Three proposed lower bounds for one electron and charges 3/4 and 3/4 at R = 0.8

In atomic units and in the continuum, h = −∇²/2 − 3/(4r₁) − 3/(4r₂), with the centres fixed 0.8 apart. E is its lowest level.
Test these claims.
(a) Each centre binds the electron by at most its own 1s energy, so E ≥ −9/32 − 9/32.
(b) The 1s orbital of the first centre is that atom's exact ground state, so perturbing it to first order gives E ≥ −9/32 − (3/4)·(1 − 1.6·e^(−1.2))/0.8.
(c) exp(−3r₁/4 − 3r₂/4) has the local energy −9/16 − (9/16)·cos θ, with θ the angle at the electron. Where r₁ = r₂ = 0.8, θ = 60°, and the electron is mostly closer, so E ≥ −9/16 − 9/32.

Final and intermediate bounds are rounded outwards (lower ones down, upper ones up) unless marked otherwise, with their coefficients and those of P rounded in the safe direction. The gap comes from the printed bounds.

1. A bound that holds. Put ξ = (r₁ + r₂)/0.8, η = (r₂ − r₁)/0.8, x = η² and ψ = (ξ + c)^σ·e^(−pξ)P(x), with σ = 1.2/(2p) − 1. Then hψ/ψ + 2p²/0.8² = (GP/P − f)/(2r₁r₂), where y = 1/(ξ + c),
f = σ[2pc + σ + 1 − 2(p(c² − 1) + cσ)y + (σ − 1)(c² − 1)y²] and GP = (1 − x)(p²P − 2P′ − 4xP″) + 4xP′.
By Barta's inequality, P > 0 and GP ≥ P·max f prove that h is at least −2p²/R², with R the distance between the centres. P comes from the power series, and a polynomial is nonnegative on [0, 1] if its coefficients' running sums are.
At p = 0.55, σ = 1.2/1.1 − 1 ≈ 0.090909, and c = 0.94 gives f ≤ 0.1932 − 0.0038y + 0.0097y² ≤ 0.1939 for 0 < y ≤ 1/1.94.
P = 1 + 0.054x has GP − 0.1939P = 0.0006 + 0.0273644x − 0.016335x², with running sums 0.0006, 0.0279644, 0.0116294.
So E ≥ −2·0.55²/0.8² = −121/128 ≥ −0.9454.

2. A trial state. Take e^(−0.52ξ)Y with Y = 1 + 0.05η². The volume element is (ξ² − η²)dξ dη. So for charges Z₁ and Z₂ and a decay rate w in ξ, ⟨h⟩ = 2⟨w²(ξ² − 1) + (1 − η²)Y′²/Y² − R(Z₁ + Z₂)ξ − R(Z₁ − Z₂)η⟩/(R²⟨ξ² − η²⟩), with separate averages over ξ and η. The weight e^(−1.04ξ) on ξ > 1 gives ⟨ξ⟩ = 51/26 and ⟨ξ²⟩ = 1613/338. Also
Y² = 1 + 0.1η² + 0.0025η⁴ and (1 − η²)Y′² = 0.01η² − 0.01η⁴.
The weight Y² has mean 6203/6000 on |η| < 1, and gives ⟨η²⟩ = 14855/43421 and ⟨(1 − η²)Y′²/Y²⟩ = 8/6203. So
⟨h⟩ ≈ 2(0.52²·3.7722 + 0.0012897 − 1.2·1.9615)/(0.8²(4.7722 − 0.34212)), and ⟨h⟩ ≤ −0.9399.

3. The claims.
(a) comes to −0.5625, and is false: the trial state lies at least 0.3774 below it. Each 1s energy uses the whole kinetic energy, and h has it only once.
(b) comes to −0.7670 (rounded down), and is false: the trial state lies at least 0.1729 below it. E is concave in the second charge, so its tangent is an upper bound.
(c) comes to −0.8438 (rounded down), and is false: the trial state lies at least 0.0961 below it. Barta's bound needs the least local energy anywhere, however unlikely the place. On the axis beyond either centre θ = 0, which gives −9/8.

Result: −0.9454 ≤ E ≤ −0.9399. The gap is 0.59% of the trial state's total binding, 0.9399.